Sharing the kinetic energy among the terms of the potential −10/r^(3/2) − 1/r in four dimensions

In the continuum in four dimensions, H = −∇² + V(r) (ħ = 1, mass ½), with V(r) = −10/r^(3/2) − 1/r. Bound the lowest level E for ℓ = 0, ℓ = 2 and ℓ = 4 by splitting H into two one-term problems. Errors, in brackets, are relative to the binding energy.

Bounds are rounded outwards (lower ones down, upper ones up), and the scaled levels ε are rounded down. Errors come from the printed numbers.

Give each term a share x of T = −∇². The lowest level of a sum is at least the sum of the lowest levels, which by scaling are 10000ε/x³ for −10/r^(3/2) and ε/x for −1/r. Each ε is the level for coefficients of unit size. It depends on λ, where the centrifugal term is (λ² − ¼)/r². For −1/r, ε = −1/(1 + 2λ)². Validated node counts bound ε from below in the other cases. The best shares make ⟨T⟩ equal in the pieces' own ground states. Next, λ²/r² can have its own shares y, so that a piece's kinetic part is proportional to x(−d²/dr² − 1/(4r²)) + yλ²/r², and its own λ is λ√(y/x). The best y make the pieces agree on ⟨1/r²⟩ too. Moments are uncertified, as is a piece's slack, which is its energy in the true state minus its lowest level. Errors are measured from the middle of the true level's interval.

For ℓ = 0, λ = 1, and the true level has −193.3272 < E < −193.3271, ⟨T⟩ ≈ 564 and ⟨1/r²⟩ ≈ 421. With ε = −0.0178006 and −1/9, equal shares give −1424.0 − 0.2, or E ≥ −1425 (637%), and ⟨T⟩ ≈ 8540 and 0.444. Shares 0.986 and 0.014 give −185.697 − 7.937, or E ≥ −193.64 (0.16%), with ⟨T⟩ ≈ 565 and 567, and ⟨1/r²⟩ ≈ 422 and 378. With both kinds of share:
term | x | y | own λ | ε | level | ⟨1/r²⟩
−10/r^(3/2) | 0.977 | 0.9893 | 1.0063 | −0.0173076 | −185.5894 | 421
−1/r | 0.023 | 0.0107 | 0.68207 | −0.178919 | −7.7791 | 419
This sums to E ≥ −193.369 (0.022%), so y removes 87% of the error. The radial function exp(−½r/b) has ⟨H⟩ ≈ 0.25/b² − 2.21557/b^(3/2) − 0.333333/b. At b = 0.022 that is 516.5 − 679.0 − 15.2, so E ≤ −177 (8.4%). The radial function exp(−½(r/b)^0.7) has ⟨H⟩ ≈ 0.0319997/b² − 0.48463/b^(3/2) − 0.116995/b. At b = 0.00754 that is 562.864 − 740.207 − 15.517, so E ≤ −192.86 (0.24%).

For ℓ = 2, λ = 3, and the true level has −1.209435 < E < −1.209434, ⟨T⟩ ≈ 3.13 and ⟨1/r²⟩ ≈ 0.310. With ε = −0.0000746152 and −1/49, equal shares give −5.96922 − 0.04082, or E ≥ −6.02 (398%), and ⟨T⟩ ≈ 35.8 and 0.0816. Shares 0.9193 and 0.0807 give −0.96041 − 0.25289, or E ≥ −1.2133 (0.32%), with ⟨T⟩ ≈ 3.13 and 3.13, and ⟨1/r²⟩ ≈ 0.312 and 0.298. With both kinds of share:
term | x | y | own λ | ε | level | ⟨1/r²⟩
−10/r^(3/2) | 0.86 | 0.9269 | 3.1145 | −0.0000609773 | −0.958678 | 0.310
−1/r | 0.14 | 0.0731 | 2.1678 | −0.0351269 | −0.250906 | 0.310
This sums to E ≥ −1.20959 (0.013%), so y removes 96% of the error. The radial function r² exp(−½(r/b)^0.73) has ⟨H⟩ ≈ 0.02409641/b² − 0.09972066/b^(3/2) − 0.044052/b. At b = 0.0878 that is 3.125815 − 3.833040 − 0.501731, so E ≤ −1.20895 (0.040%).

For ℓ = 4, λ = 5, and the true level has −0.12674778 < E < −0.12674777, ⟨T⟩ ≈ 0.284 and ⟨1/r²⟩ ≈ 0.0106. With ε = −0.00000449113 and −1/121, equal shares give −0.3593 − 0.0165, or E ≥ −0.376 (197%), and ⟨T⟩ ≈ 2.16 and 0.0331. Shares 0.83 and 0.17 give −0.078546 − 0.048614, or E ≥ −0.12716 (0.33%), with ⟨T⟩ ≈ 0.284 and 0.286, and ⟨1/r²⟩ ≈ 0.0106 and 0.0104. With both kinds of share:
term | x | y | own λ | ε | level | ⟨1/r²⟩
−10/r^(3/2) | 0.72 | 0.838 | 5.3942 | −0.00000293147 | −0.07853947 | 0.0106
−1/r | 0.28 | 0.162 | 3.8032 | −0.0135008 | −0.04821714 | 0.0105
This sums to E ≥ −0.1267567 (0.0070%), so y removes 98% of the error. The radial function r⁴ exp(−½(r/b)^0.76) has ⟨H⟩ ≈ 0.02613507/b² − 0.05249036/b^(3/2) − 0.02929567/b. At b = 0.304 that is 0.2827981 − 0.3131621 − 0.0963673, so E ≤ −0.126731 (0.013%).